Which orbitals give the best lower bound from a few operators: 7 electrons in 5 orbitals of O=CHO···H···SiH₃ with H1 2.26 Å from O2 and 1.47 Å from Si

The reacting complex O=CHO···H···SiH₃, with H1 2.26 Å from O2 and 1.47 Å from Si, in a straight line. Its heavy atoms lie in the xy plane. We keep 7 electrons in 5 localized ROHF/6-31G* orbitals of the doublet, and freeze the other 34. Filled in the mean field: 1 = σ(H1–Si), 2 = sp(O2), 3 = pz(O2). Half filled: 4 = p(O2). Empty: 5 = σ*(H1–Si).

Let a_p and b_p remove an up and a down electron from orbital p, and E_pq = a_p†a_q + b_p†b_q. Then H = Σ h_pq E_pq + ½ Σ (pq|rs) (E_pq E_rs − δ_qr E_ps) is defined by these rounded integrals, with h_pq = h_qp and (pq|rs) = (qp|rs) = (rs|pq). Any others are set to zero. That can drop small repulsion integrals, apart from their mean field, which we add to h. With that and the rounding, this H is only a model of the active space. Energies are in millihartree.
h11 = −2187, h22 = −4300, h33 = −3722, h44 = −3792, h55 = −1376, h12 = −47, h14 = −136, h15 = −275, h24 = −49, h25 = 64, h45 = 103
(11|11) = 587, (11|22) = 216, (11|33) = 203, (11|44) = 215, (11|55) = 492, (22|22) = 888, (22|33) = 705, (22|44) = 736, (22|55) = 193, (33|33) = 734, (33|44) = 683, (33|55) = 181, (44|44) = 783, (44|55) = 192, (55|55) = 462
(14|14) = 6, (15|15) = 116, (23|23) = 105, (24|24) = 116, (34|34) = 36, (45|45) = 3
(11|12) = −6, (11|14) = −28, (11|15) = 89, (11|24) = 25, (11|25) = 2, (22|12) = 7, (22|14) = 36, (22|15) = 39, (22|25) = −22, (22|45) = −28, (33|12) = 6, (33|14) = 32, (33|15) = 34, (33|25) = −16, (33|45) = −26, (44|12) = 7, (44|14) = 38, (44|15) = 38, (44|24) = 2, (44|25) = −16, (44|45) = −31, (55|12) = −5, (55|14) = −22, (55|15) = 70, (55|24) = 21, (55|25) = 2, (55|45) = 3
(12|14) = 2, (12|15) = 2, (12|24) = 8, (13|34) = 2, (14|24) = 2, (14|45) = −2, (15|24) = 8, (15|25) = −2, (15|45) = −8, (23|35) = −3, (24|25) = −5, (34|35) = −2

E₀ is the lowest energy of this finite-basis H for 7 electrons with total spin 1/2. ⟨H⟩ is linear in the moments γ_pq = ⟨E_pq⟩ and Γ(pq|rs) = ⟨E_pq E_rs⟩ − δ_qr γ_ps, the spin-free one- and two-electron reduced density matrices (RDMs). As H is real, we can take the state to be real, with γ_pq = γ_qp and Γ(pq|rs) = Γ(rs|pq) = Γ(qp|sr). Minimizing ⟨H⟩ over all values of the moments that meet a chosen set of necessary conditions is a semidefinite program, and gives a lower bound (the variational 2-RDM method, or bootstrap).

Our operators are the excitations E_pq, the triplet excitations M_pq = √6 b_p†a_q, the singlet pairs S_pq = b_q a_p + b_p a_q, the triplet pairs T_pq = √6 a_q a_p, the hole pairs S† and T†, and c_p = √2 a_p and c†. The square roots only clear fractions. Averaging a state over all directions of its spin leaves γ and Γ unchanged, so we always do so, for trial states too. Then γ and Γ determine the averages of our operators' products. Normal ordering gives
⟨E_pq†E_rs⟩ = δ_pr γ_qs + Γ(qp|rs)
⟨M_pq†M_rs⟩ = 3δ_pr γ_qs − Γ(qp|rs) − 2Γ(qs|rp)
⟨S_pq†S_rs⟩ = Γ(pr|qs) + Γ(ps|qr)
⟨T_pq†T_rs⟩ = Γ(pr|qs) − Γ(ps|qr)
For holes, add 2δ_pq w_rs + 2δ_rs w_pq − δ_ps w_rq − δ_rq w_ps to each Γ(pq|rs), where w = δ − γ.

The N-representability conditions that we impose are:
- Sum rules, two for the number of electrons and one for the total spin: Σ γ_pp = 7, Σ_r Γ(pq|rr) = 6γ_pq and Σ Γ(pq|qp) = −12.
- Box bounds: 0 ≤ γ_pp ≤ 2, 0 ≤ Γ(pp|qq) ≤ 4, and any other γ is within ±1 and Γ within ±2.
- ⟨A†A⟩ ≥ 0 for each single operator A above.
- The square O†O has ⟨O†O⟩ ≥ 0 for every real combination O of the operators in a chosen basis, so that their moment matrix ⟨A†B⟩ is positive semidefinite. It has a block for each type of operator, and the constant 1 counts as type E. Complete blocks give the P (S, T), Q (S†, T†) and G (E, M) conditions.

This H is small enough to diagonalize, so we do that first. To make a trial state, we take the main kets of the exact lowest state, and optimize and round their amplitudes. This trial state, which we don't normalize, gives an upper bound. In its kets, pq creates the singlet pair a_p†b_q† + a_q†b_p†, pp creates a_p†b_p†, and a lone p creates a_p†.
ψ = 500|11 22 33 4⟩ − 45|22 33 55 4⟩ − 4|22 33 55 1⟩ + 3|15 33 44 2⟩ + 2|14 22 33 5⟩ − |12 33 55 4⟩
Its energy is U ≈ −14615.699, and its correlation energy, counted from its first ket, is 10.7. The orbitals hold 1.98, 2.00, 2.00, 1.00 and 0.02 electrons. By the gap we mean U minus the lower bound, and by a gain or loss a rise or fall of the lower bound. We also solve with complete blocks beforehand, and use that bound and E₀ to judge our progress and decide when to stop.

We start with an empty basis. The bound is then −17441.

A complete block is the same condition in any orbitals, but a few operators are not, and nor are the box bounds. We add up to 26 operators in these orbitals, and then start again in atom-centred orbitals that span the same space. To set that budget, we made a first run in each set of orbitals, not shown here. Each could go past 14 operators while its gap was still large, but had to stop once it had 26 or more. They added 26 and 26 respectively, and the first was cut off with its gap still large. We took the smallest number, but at least 14. At each step we look for single operators or small groups that would rule out the current minimizer, and shortlist them, mainly by cheap estimates that use ψ. We try each candidate by solving again, and keep the one that raises the bound most per operator. Those that we show or work through are picked afterwards: the winner, and a sample that favours large gains and violations. Choices are made before rounding, and ties or very near ties are broken arbitrarily. Gains, losses and computed bounds follow from the rounded gaps, so a very small gain or loss shows as zero. Moments, matrix entries, weights and other diagnostics are each rounded from unrounded values, so they can disagree in the last digits, or show as zero when small. Numbers are computed in floating point unless they are called proved. Proved bounds are rounded outwards, and the windows between them come from the printed numbers, as do percentages. By the minimizer we mean the optimal moments, taken near their analytic centre if they aren't unique.

In tables, O combines the new operators, and perhaps some already in the basis, so that its square has a negative average at the minimizer.

Steps 1 to 16, showing only what we keep:
step | gap | add | O | ⟨O†O⟩ | in ψ | gain
1 | 2825 | S22†, S33†, S44† | S22† + S33† + S44† | −24 | <0.1 | 514
2 | 2311 | M11, M14, M15 | M11 + 0.9 M14 − 0.9 M15 | −33 | 0.1 | 567
3 | 1744 | M45 | M14 + M45 | −12 | <0.1 | 250
4 | 1494 | M55 | M15 − M55 | −12 | 0.1 | 325
5 | 1169 | M51 | M15 − 0.6 M51 | −5.0 | 1.5 | 241
6 | 928 | M12 | M12 − M14 | −14 | 0.1 | 186
7 | 742 | M25 | M25 − M55 | −12 | <0.1 | 190
8 | 552 | M24 | M12 − M24 | −11 | <0.1 | 119
9 | 433 | M21 | M14 − M21 | −11 | <0.1 | 113
10 | 320 | M22 | M21 − M22 | −12 | <0.1 | 84
11 | 236.2 | M41 | M24 − 0.8 M41 | −7.9 | 1.9 | 55.2
12 | 181.0 | M44 | M14 − 0.8 M44 | −7.6 | 1.9 | 57.6
13 | 123.4 | M54 | M45 − 0.8 M54 | −7.6 | 1.9 | 33.6
14 | 89.8 | M33 | M25 + M33 | −8.2 | <0.01 | 30.2
15 | 59.6 | S45† | S22† − 0.9 S45† | −6.4 | 0.80 | 28.0
16 | 31.6 | S25† | S25† − S33† | −8.0 | <0.01 | 12.1

The dual solution is a certificate: it writes ⟨H⟩ as the bound plus nonnegative terms, such as weighted squares. A term's slack is its value in ψ, so the slacks add up to the gap and show where the bound, or ψ, falls short. In a tight certificate, an operator's square can therefore have a large weight only if the operator nearly annihilates ψ. A certificate's split into squares isn't unique, so squares that we quote in different places can come from different splits.

Step 17. The gap is 19.47. We try 22 candidates, and show 8.
Terms with most slack, taking at most one from each block: 4.0(2 + Γ(13|43)) has 8.0; the square of M15 − 0.47 M14 − 0.41 M11 − 0.23 M24 + … with weight 82 has 4.7.
(a) The minimizer has Γ(13|43) = −2 (0.00 in ψ; coefficient 4 in ⟨H⟩, counting every term with this moment), γ11 = 1.95, γ33 = 1.97, γ44 = 1.04, Γ(11|44) = 2.00, Γ(14|41) = −0.97 and Γ(33|33) = 1.94. For O = S14† + S33†,
⟨O†O⟩ = [2 − γ11 − γ44 + Γ(11|44) + Γ(14|41)] + [4 − 4γ33 + 2Γ(33|33)] + 4Γ(13|43) = 0.04 + 0.00 − 8.00 = −7.96, against 0.01 in ψ.
Adding S14† would constrain Γ(13|43), whose box-bound term has slack 8.0. It gains 10.05.
(b) The minimizer has Γ(11|33) = 3.86, Γ(13|31) = −1.89, Γ(33|44) = 2.02 and Γ(34|43) = −1.01. For O = M13 − M34,
⟨O†O⟩ = [3γ33 − 2Γ(11|33) − Γ(13|31)] + [3γ44 − 2Γ(33|44) − Γ(34|43)] + 6Γ(13|43) = 0.08 + 0.09 − 12.00 = −11.83, against less than 0.1 in ψ.
Adding M13 and M34 would constrain Γ(13|43), whose box-bound term has slack 8.0. They gain 7.89, though neither helps alone.
(c) The minimizer has Γ(14|14) = −0.10 (0.00 in ψ; coefficient 6 in ⟨H⟩) and Γ(11|11) = 1.89 (1.98 in ψ). For A = S11† and B = S44†,
⟨A†A⟩ = 4 − 4γ11 + 2Γ(11|11) = 0
⟨A†B⟩ = 2Γ(14|14) = −0.20, ⟨B†B⟩ = 4 − 4γ44 + 2Γ(44|44) = 0.00
So O = A + B has ⟨O†O⟩ = −0.40, against 0.032 in ψ.
Adding S11† gains 1.27.
Gains from other candidates: E14, E33 and E44 → 1.02; E31 and E43 → 7.00; M31 and M43 → 7.60; S14 and S33 → 4.01; T13† and T35† → 1.29.
We keep S14†, which puts a singlet pair into σ(H1–Si) and p(O2). Since S14† puts an electron into the nearly full σ(H1–Si), it nearly annihilates ψ, and its square averages to only 0.0082 there. The new certificate has S14† in the square of S25† − 0.58 S22† − 0.33 S44† − 0.28 S14† − 0.09 S33† + …, with weight 41, and its cross terms with S14† supply all of the coefficient 4 of Γ(13|43) in ⟨H⟩.

If a square averages to −v at the minimizer, forcing it up to zero should raise the bound by about kv²/2, where k is its stiffness. A new operator often gains more than that, since it allows other squares too. One extra solve gives the stiffness of every square: 1/k = gᵀ(∇²Φ)⁻¹g, where g is the gradient of that average with respect to the independent moments, and Φ = −μ Σ log det is the interior-point solver's barrier, summed over the blocks and scalar inequalities, at the central path's point with μ = gap/200. These estimates can be a poor guide, so we leave them out at steps where box bounds account for much of the gap, and out of a step's table, or its set of worked examples, if that has an estimate far above the gap.

Step 18. The gap is 9.42. We try 22 candidates, and show 10.
Terms with most slack: the square of M15 − 0.3 M11 − 0.21 M24 − 0.2 M14 + … with weight 109 has 3.6; the square of S11† with weight 29 has 0.9.
(a) The minimizer has Γ(11|11) = 1.90 (1.98 in ψ), Γ(14|14) = −0.044 (0.00 in ψ; coefficient 6 in ⟨H⟩), γ44 = 1.035 (1.000 in ψ), γ11 = 1.950, γ55 = 0.06, Γ(15|15) = −0.27, Γ(44|44) = 0.07, Γ(45|45) = −0.09 and Γ(55|55) = 0.04. For O = S11† + 0.8 S44† + 0.2 S55†,
⟨O†O⟩ = [4 − 4γ11 + 2Γ(11|11)] + 0.64[4 − 4γ44 + 2Γ(44|44)] + 0.04[4 − 4γ55 + 2Γ(55|55)] + 3.2Γ(14|14) + 0.8Γ(15|15) + 0.64Γ(45|45) = 0.00 + 0.00 + 0.15 − 0.14 − 0.22 − 0.06 = −0.27, against 0.048 in ψ.
Adding S11† and S55† would give the enlarged matrix the lowest eigenvalue −0.18, whose eigenvector's square has stiffness 34, which suggests a gain of 0.55. They gain 3.05, and separately they gain 0.87 and 0.66.
(b) The minimizer has γ44 = 1.035 (1.000 in ψ) and Γ(11|22) = 3.90 (3.97 in ψ). For A = S44† and B = S12†,
⟨A†A⟩ = 4 − 4γ44 + 2Γ(44|44) = 0.000
⟨A†B⟩ = 2Γ(14|24) = −0.027, ⟨B†B⟩ = 2 − γ11 − γ22 + Γ(11|22) + Γ(12|21) = 0.005
So O = A + 0.9B has ⟨O†O⟩ = −0.045, against 0.0003 in ψ.
Adding S12† would give eigenvalue −0.030 and stiffness 81, so we expect 0.04. It gains 0.11.
Gains from other candidates: E11, E24 and E33 → 0.90; E15, E33 and E44 → 0.63; E21 and E45 → 0.39; M31, M34 and M35 → 1.60; M31 and M35 → 1.05; S11, S44 and S55 → 0.78; S15† → 1.44; T13† and T35† → 0.86.
We keep S11† and S55†. To see why S11† and S55† go together, note that S11†|22 33 55 4⟩ = S55†|11 22 33 4⟩. These kets have amplitudes −45 and 500 in ψ, so they cancel in S11† + 0.09 S55†. Its square averages to 0 in ψ, against 0.032 for S11† alone. The new certificate has S55† in the square of S11† + 0.96 S25† + 0.63 S44† − 0.42 S14† + 0.12 S55† + …, with weight 35, and its cross terms with S55† supply −7.2 of the coefficient −16 of Γ(15|45) in ⟨H⟩.

Step 19. The gap is 6.37. We try 22 candidates, and show 13.
Slack in each block or other part of the certificate, leaving out any that rounds to zero: single operators 0.1, M 5.9, S† 0.4.
Terms with most slack: the square of M15 − 0.46 M14 + 0.34 M45 + 0.13 M12 + … with weight 80 has 2.1.
(a) The minimizer has Γ(13|35) = −0.08 (0.00 in ψ; coefficient 0 in ⟨H⟩), γ11 = 1.97, γ15 = −0.01, γ55 = 0.03, Γ(13|31) = −1.97 and Γ(35|53) = −0.03. For O = E31 + E35,
⟨O†O⟩ = [γ11 + Γ(13|31)] + [γ55 + Γ(35|53)] + 2[γ15 + Γ(13|35)] = 0.000 + 0.000 − 0.180 = −0.180, against 0 in ψ.
Adding E31 and E35 would give eigenvalue −0.093 and stiffness 300, so we expect 1.3. They gain 1.19.
(b) The minimizer has Γ(14|25) = 0.23 (0.01 in ψ; coefficient 0 in ⟨H⟩) and Γ(14|55) = 0.019 (0.001 in ψ; coefficient −44 in ⟨H⟩). For A = M15, B = M45, C = M42 and D = M51,
⟨A†A⟩ = 3γ55 − 2Γ(11|55) − Γ(15|51) = 0.080
⟨A†B⟩ = −2Γ(14|55) − Γ(15|54) = −0.011, ⟨B†B⟩ = 3γ55 − 2Γ(44|55) − Γ(45|54) = 0.026
⟨A†C⟩ = −2Γ(14|25) − Γ(15|24) = −0.25, ⟨B†C⟩ = 3γ25 − Γ(24|45) − 2Γ(25|44) = −0.15, ⟨C†C⟩ = 3γ22 − 2Γ(22|44) − Γ(24|42) = 3.00
⟨A†D⟩ = −3Γ(15|15) = 0.66, ⟨B†D⟩ = −3Γ(15|45) = −0.05, ⟨C†D⟩ = −2Γ(12|45) − Γ(15|42) = −0.03, ⟨D†D⟩ = 3γ11 − 2Γ(11|55) − Γ(15|51) = 5.90
So O = A + 0.5B + 0.1C − 0.1D has ⟨O†O⟩ = −0.027, against 0.037 in ψ.
Adding M42 would give eigenvalue −0.029 and stiffness 920, so we expect 0.39. It gains 0.83.
(c) The minimizer has Γ(15|33) = 0.17 (−0.01 in ψ; coefficient 68 in ⟨H⟩). For A = M31 and B = M35,
⟨A†A⟩ = 3γ11 − 2Γ(11|33) − Γ(13|31) = 0
⟨A†B⟩ = 3γ15 − Γ(13|35) − 2Γ(15|33) = −0.29, ⟨B†B⟩ = 3γ55 − 2Γ(33|55) − Γ(35|53) = 0.00
So O = A + B has ⟨O†O⟩ = −0.58, against 0 in ψ.
Adding M31 and M35 would give eigenvalue −0.29 and stiffness 42, so we expect 1.8. They gain 1.50, though neither helps alone.
Gains from other candidates: E15, E33 and E44 → 1.36; E24 and E51 → 0.83; E31, E32 and E35 → 1.42; M31, M32 and M35 → 1.70; M31, M34 and M35 → 1.68; M52 → 0.34; S13† and S35† → 1.28; T13†, T34† and T35† → 2.10; T13† and T35† → 1.49; T34† and T35† → 0.59.
We keep M42, which moves an electron from sp(O2) to p(O2) and flips its spin.

Step 20. The gap is 5.54. We try 22 candidates, and show 10.
(a) The minimizer has Γ(15|33) = 0.15 (−0.01 in ψ; coefficient 68 in ⟨H⟩), γ11 = 1.97, γ15 = −0.017, γ55 = 0.03, Γ(11|33) = 3.94, Γ(13|31) = −1.97, Γ(13|35) = −0.07, Γ(33|55) = 0.06 and Γ(35|53) = −0.03. For O = M31 + M35,
⟨O†O⟩ = [3γ11 − 2Γ(11|33) − Γ(13|31)] + [3γ55 − 2Γ(33|55) − Γ(35|53)] + 2[3γ15 − Γ(13|35) − 2Γ(15|33)] = 0.00 + 0.00 − 0.56 = −0.56, against 0 in ψ.
Adding M31 and M35 would give eigenvalue −0.28 and stiffness 45, so we expect 1.8. They gain 1.50, though neither helps alone.
(b) The minimizer has Γ(15|33) = 0.15 (−0.01 in ψ; coefficient 68 in ⟨H⟩) and Γ(13|35) = −0.07 (0.00 in ψ; coefficient 0 in ⟨H⟩). For A = T13† and B = T35†,
⟨A†A⟩ = 6 − 3γ11 − 3γ33 + Γ(11|33) − Γ(13|31) = 0.00
⟨A†B⟩ = 3γ15 + Γ(13|35) − Γ(15|33) = −0.28, ⟨B†B⟩ = 6 − 3γ33 − 3γ55 + Γ(33|55) − Γ(35|53) = 0
So O = A + B has ⟨O†O⟩ = −0.56, against 0 in ψ.
Adding T13† and T35† would give eigenvalue −0.28 and stiffness 45, so we expect 1.8. They gain 1.49.
Gains from other candidates: E31 and E35 → 1.10; E34 and E35 → 0.49; S12† → 0.32; S13† and S35† → 1.30; S24† → 0.22; T23† and T34† → 0.33; T23† and T35† → 0.18; T34† and T35† → 0.67.
We keep M31 and M35. Since M31 puts an electron into the nearly full pz(O2), it nearly annihilates ψ, and its square averages to about 0 there. The new certificate has M31 in the square of M35 + 0.4 M31, with weight 11.

With 26 operators added, the bound is −14619.74 and the gap is 4.04.

The sum-of-squares certificate for the conditions that we chose, rounded to rational numbers and verified in exact arithmetic, proves E₀ ≥ −14619.74. These are some of its main squares:
weight | operator | slack
205 | S44† + 0.14 S22† + … | 0.18
145 | M15 + 0.23 M45 + 0.18 M21 − 0.12 M11 + … | 0.92
126 | M25 − 0.12 M45 − 0.05 M22 − 0.04 M41 + … | 0.60

With the trial state, we have proved −14619.74 ≤ E₀ ≤ −14615.69, a window of 4.05, or 38% of ψ's correlation energy. Our earlier diagonalization gave E₀ ≈ −14615.73, so the lower bound is off by 4.01 and the upper by 0.04.

Now take atom-centred orbitals. In terms of the first set of orbitals χ, they are:
1 = s(H1) ≈ 0.75χ1 + 0.66χ5
2 = sp(Si→H1) ≈ 0.66χ1 − 0.07χ4 − 0.75χ5
3 = sp(O2) ≈ χ2
4 = pz(O2) ≈ χ3
5 = p(O2) ≈ 0.08χ1 + χ4
The integrals are rounded afresh, so E₀ may change a little:
h11 = −2106, h22 = −1440, h33 = −4301, h44 = −3722, h55 = −3806, h12 = −362, h13 = −26, h15 = 8, h23 = −24, h25 = −15, h35 = −51
(11|11) = 792, (11|22) = 393, (11|33) = 245, (11|44) = 227, (11|55) = 241, (22|22) = 463, (22|33) = 160, (22|44) = 153, (22|55) = 157, (33|33) = 889, (33|44) = 706, (33|55) = 740, (44|44) = 734, (44|55) = 686, (55|55) = 790
(12|12) = 16, (15|15) = 2, (34|34) = 105, (35|35) = 116, (45|45) = 36
(11|12) = 18, (11|13) = −11, (11|23) = −3, (11|25) = −2, (11|35) = 31, (22|12) = 25, (22|13) = −6, (22|23) = −4, (22|25) = −2, (22|35) = 13, (33|12) = 6, (33|15) = −12, (33|23) = 9, (33|25) = 5, (44|12) = 6, (44|15) = −12, (44|23) = 6, (44|25) = 4, (55|12) = 5, (55|15) = −14, (55|23) = 6, (55|25) = 5, (55|35) = 3
(13|35) = −3, (15|35) = 4

As before, we first diagonalize H, solve with complete blocks, and make a trial state:
ψ = 200|12 33 44 5⟩ + 194|11 33 44 5⟩ + 143|22 33 44 5⟩ − 21|33 44 55 1⟩ − 19|33 44 55 2⟩ − 7|11 33 44 2⟩ − 6|11 23 44 5⟩ + 6|22 33 44 1⟩ + 4|13 22 44 5⟩ + 3|11 44 55 3⟩ − 3|22 44 55 3⟩ − 2|15 33 44 2⟩
Its energy is U ≈ −14612.816, and its correlation energy, counted from the determinant of its most occupied natural orbitals, is 10.7. The orbitals hold 1.12, 0.87, 2.00, 2.00 and 1.01 electrons.

With the same starting basis, the bound is −16029.

Steps 1 to 8, showing only what we keep:
step | gap | add | O | ⟨O†O⟩ | in ψ | gain
1 | 1416 | S33†, S44†, S55† | S33† + S44† + S55† | −24 | <0.1 | 514
2 | 902 | S35† | S33† − S35† | −6.7 | <0.01 | 70
3 | 832 | S15† | S33† − 0.9 S15† | −6.4 | 0.36 | 59
4 | 773 | E11, E31, E35 | E31 − E35 − 0.7 E11 | −11 | 0.8 | 131
5 | 642 | E44 | E35 − 0.5 E44 | −1.3 | 1.0 | 53
6 | 589 | 1 | E31 − 0.6 | −0.83 | 0.33 | 50
7 | 539 | E32 | E32 − 0.7 E11 + 0.7 E44 | −5.5 | 0.56 | 41
8 | 498 | E12, E21 | E12 − 0.8 E11 + 0.8 E21 | −7.8 | 1.1 | 129

Step 9. The gap is 369. We try 23 candidates, and show 9.
Slack by part: box bounds 315, single operators 27, E 26, S† 1.
(a) The minimizer has Γ(22|23) = 2 (−0.01 in ψ; coefficient −8 in ⟨H⟩), Γ(13|22) = 2 (0.03 in ψ; coefficient −12 in ⟨H⟩), γ11 = 1.05, γ12 = 1, γ22 = 1, Γ(13|31) = −0.95, Γ(13|32) = −1.04, Γ(22|22) = 0 and Γ(23|32) = −0.91. For O = E22 − 0.8 E31 − 0.8 E32,
⟨O†O⟩ = [γ22 + Γ(22|22)] + 0.64[γ11 + Γ(13|31)] + 0.64[γ22 + Γ(23|32)] − 1.6Γ(13|22) − 1.6Γ(22|23) + 1.28[γ12 + Γ(13|32)] = 1.00 + 0.06 + 0.06 − 3.20 − 3.20 − 0.05 = −5.33, against 1.1 in ψ.
Adding E22 would constrain Γ(22|23), Γ(13|22) and γ12, whose box-bound terms have slack 40 + 8 + 4 = 52. It gains 132.
(b) The minimizer has Γ(22|33) = 1.95. For O = S22 − 0.9 S23,
⟨O†O⟩ = 2Γ(22|22) + 0.81[Γ(22|33) + Γ(23|32)] − 3.6Γ(22|23) = 0.00 + 0.84 − 7.20 = −6.36, against 1.3 in ψ.
Adding S22 and S23 would constrain Γ(22|23), whose box-bound term has slack 40. They gain 39.
Gains from other candidates: E25 → 23; E51 → 17; M22 and M32 → 38; S22 and S25 → 17; S11† → 4; S13† → 34; S23† → 23.
We keep E22, which counts the electrons in sp(Si→H1). The operator E22 − 0.9 E21 takes an electron from the antibonding combination of sp(Si→H1) and s(H1), φ2 − 0.9φ1 (where φ_p is orbital p), which holds only 0.018 electrons. So its square averages to only 0.053 in ψ, against 1.2 for E22 alone. The new certificate has E22 in the square of E22 + 0.47 E12 − 0.32 E21 − 0.91 + …, with weight 128, and its cross terms with E22 supply 38 of the coefficient 50 of Γ(12|22) in ⟨H⟩.

Step 10. The gap is 236.6. We try 24 candidates, and show 9.
(a) The minimizer has Γ(11|25) = 2 (0.00 in ψ; coefficient −4 in ⟨H⟩), Γ(25|44) = −2 (0.06 in ψ; coefficient 8 in ⟨H⟩), γ11 = 1.12, γ22 = 0.88, γ44 = 2, Γ(11|11) = 0.44, Γ(11|44) = 2.24, Γ(25|52) = −0.11 and Γ(44|44) = 2. For O = E52 − 0.9 E11 + 0.6 E44,
⟨O†O⟩ = [γ22 + Γ(25|52)] + 0.81[γ11 + Γ(11|11)] + 0.36[γ44 + Γ(44|44)] − 1.8Γ(11|25) + 1.2Γ(25|44) − 1.08Γ(11|44) = 0.77 + 1.26 + 1.44 − 3.60 − 2.40 − 2.42 = −4.95, against 0.86 in ψ.
Adding E52 would constrain Γ(11|25), Γ(22|25) and Γ(25|44), whose box-bound terms have slack 18 + 18 + 6 = 42. It gains 60.2.
(b) The minimizer has Γ(23|33) = −1.61 (−0.03 in ψ; coefficient 18 in ⟨H⟩). For A = M32 and B = M33,
⟨A†A⟩ = 3γ22 − 2Γ(22|33) − Γ(23|32) = 0
⟨A†B⟩ = 3γ23 − 3Γ(23|33) = 5.42, ⟨B†B⟩ = 3γ33 − 3Γ(33|33) = 0.08
So O = A − B has ⟨O†O⟩ = −11, against less than 0.1 in ψ.
Adding M32 and M33 gains 10.6.
Gains from other candidates: E15, E51 and E53 → 122.5; E25 → 50.4; M22 and M25 → 18.9; M35 and M51 → 14.9; S22 and S25 → 15.4; S11† → 4.0; S13† → 30.1.
We keep E52, which moves an electron from sp(Si→H1) to p(O2).

Step 11. The gap is 176.4. We try 22 candidates, and show 12.
(a) The minimizer has Γ(15|53) = −1.77 (−0.01 in ψ; coefficient 8 in ⟨H⟩), γ55 = 1.03, Γ(15|51) = −1 and Γ(35|53) = −1. For O = E15 + E35,
⟨O†O⟩ = [γ55 + Γ(15|51)] + [γ55 + Γ(35|53)] + 2Γ(15|53) = 0.03 + 0.03 − 3.54 = −3.48, against 0.43 in ψ.
Adding E15 would constrain Γ(15|44) and γ15, whose box-bound terms have slack 44 + 6 = 50. It gains 24.2.
(b) The minimizer has Γ(15|15) = −2 (0.00 in ψ; coefficient 2 in ⟨H⟩). For A = S11† and B = S55†,
⟨A†A⟩ = 4 − 4γ11 + 2Γ(11|11) = 0.41
⟨A†B⟩ = 2Γ(15|15) = −4, ⟨B†B⟩ = 4 − 4γ55 + 2Γ(55|55) = 0
So O = A + B has ⟨O†O⟩ = −7.6, against 0.61 in ψ.
Adding S11† would constrain γ15 and Γ(15|15), whose box-bound terms have slack 6 + 4 = 10. It gains 4.0. The new minimizer satisfies this square mainly by moving Γ(15|15) from −2 to 0.00.
(c) The minimizer has Γ(15|15) = −2 (0.00 in ψ; coefficient 2 in ⟨H⟩), Γ(15|35) = −2 (0.00 in ψ; coefficient 8 in ⟨H⟩) and γ11 = 1.12. For O = E15 + E35 + E51,
⟨O†O⟩ = [γ55 + Γ(15|51)] + [γ55 + Γ(35|53)] + [γ11 + Γ(15|51)] + 2Γ(15|53) + 2Γ(15|15) + 2Γ(15|35) = 0.03 + 0.03 + 0.12 − 3.54 − 4.00 − 4.00 = −11.36, against 1.0 in ψ.
Adding E15 and E51 would constrain Γ(15|44), Γ(15|35), γ15 and Γ(15|15), whose box-bound terms have slack 44 + 16 + 6 + 4 = 70. They gain 121.3, and separately they gain 24.2 and 45.5.
Gains from other candidates: E15, E51 and E53 → 123.1; E33 → 26.7; E51 → 45.5; M31 and M33 → 14.1; M35 and M51 → 14.9; S13 and S55 → 14.6; S13† → 30.2; S22† → 0.5; S23† → 11.0.
We keep E15 and E51.

Step 12. The gap is 55.1. We try 22 candidates, and show 9.
Terms with most slack: the square of E31 − 0.8 E11 − 0.49 E21 + 0.83 + … with weight 56 has 13; 6.0(2 − Γ(23|55)) has 12.
(a) The minimizer has Γ(23|33) = −1.91 (−0.03 in ψ; coefficient 18 in ⟨H⟩), γ22 = 0.89, γ23 = 0.06, γ33 = 1.97, Γ(22|33) = 1.73, Γ(23|32) = −0.86 and Γ(33|33) = 1.94. For O = S23† + S33†,
⟨O†O⟩ = [2 − γ22 − γ33 + Γ(22|33) + Γ(23|32)] + [4 − 4γ33 + 2Γ(33|33)] + 2[2Γ(23|33) − 2γ23] = 0.01 + 0.00 − 7.88 = −7.87, against less than 0.01 in ψ.
Adding S23† gains 11.3.
(b) The minimizer has Γ(12|33) = 0.89 (1.94 in ψ; coefficient 12 in ⟨H⟩). For A = T13† and B = T23†,
⟨A†A⟩ = 6 − 3γ11 − 3γ33 + Γ(11|33) − Γ(13|31) = 0
⟨A†B⟩ = −3γ12 + Γ(12|33) − Γ(13|32) = −1.05, ⟨B†B⟩ = 6 − 3γ22 − 3γ33 + Γ(22|33) − Γ(23|32) = 0.02
So O = A + B has ⟨O†O⟩ = −2.1, against less than 0.01 in ψ.
Adding T13† and T23† gains 2.1.
(c) The minimizer has Γ(23|33) = −1.91 (−0.03 in ψ; coefficient 18 in ⟨H⟩). For A = E32, B = E33 and C = E44,
⟨A†A⟩ = γ22 + Γ(23|32) = 0.03
⟨A†B⟩ = γ23 + Γ(23|33) = −1.86, ⟨B†B⟩ = γ33 + Γ(33|33) = 3.91
⟨A†C⟩ = Γ(23|44) = 0.11, ⟨B†C⟩ = Γ(33|44) = 3.94, ⟨C†C⟩ = γ44 + Γ(44|44) = 4.00
So O = A + 0.8B − 0.6C has ⟨O†O⟩ = −2.9, against 0.14 in ψ.
Adding E33 gains 15.5.
Gains from other candidates: E25 → 13.2; E55 → 15.5; M32 and M33 → 11.1; S11 and S55 → 5.5; S11† → 7.8; T15 and T25 → 4.6.
We keep E33, which counts the electrons in sp(O2). The new certificate has E33 in the square of E22 + 0.39 E33 + 0.33 E44 − 2.68 + …, with weight 173.

Steps 13 to 19, showing only what we keep:
step | gap | add | O | ⟨O†O⟩ | in ψ | gain
13 | 39.6 | E25 | E25 + 0.7 E15 | −0.92 | 0.10 | 12.1
14 | 27.48 | E13 | E11 − 0.8 E33 + 0.5 E21 − 0.4 E13 | −0.16 | 0.18 | 8.16
15 | 19.32 | M11, M12 | M12 − 0.6 M11 | −0.13 | 0.025 | 8.64
16 | 10.68 | M21 | M11 − 0.7 M12 + 0.7 M21 | −0.27 | 0.059 | 6.27
17 | 4.41 | E23 | E13 − 0.9 E22 + 0.9 E23 − 0.8 E12 + 0.7 E33 | −0.41 | 0.092 | 1.44
18 | 2.974 | E53 | E11 − E12 − 0.8 E22 + 0.55 E21 + 0.1 E53 | −0.010 | 0.0077 | 0.736
19 | 2.238 | M51 | M11 + M21 + 0.2 M51 | −0.033 | 0.017 | 0.703

With 26 operators added, the bound is −14614.351 and the gap is 1.535.

The sum-of-squares certificate for the conditions that we chose, rounded to rational numbers and verified in exact arithmetic, proves E₀ ≥ −14614.351. These are some of its main squares:
weight | operator | slack
583 | E11 + 0.42 E22 − 0.27 E12 − 1.02 + … | 0.06
169 | E22 + 0.53 E12 − 0.32 E21 − 1.1 + … | 0.23
77 | M11 − 0.73 M12 + 0.51 M21 + 0.05 M51 | 0.11
The sum E11 + E22 counts the electrons in s(H1) and sp(Si→H1) together, and that number fluctuates much less than its parts: its variance is 0.0071 in ψ, against 0.40 for E11 alone.

With the trial state, we have proved −14614.351 ≤ E₀ ≤ −14612.815, a window of 1.536, or 14% of ψ's correlation energy. Our earlier diagonalization gave E₀ ≈ −14612.860, so the lower bound is off by 1.491 and the upper by 0.045.

Each set of orbitals has its own trial state, and complete blocks would leave them gaps of 0.074 and 0.094. So to compare them, we give how far each gap is above that:
operators added, at most | localized orbitals | atom-centred orbitals
0 | 2825 | 1416
5 | 2311 | 773
10 | 742 | 539
16 | 123.3 | 176.3
21 | 9.35 | 19.23
26 | 3.97 | 1.441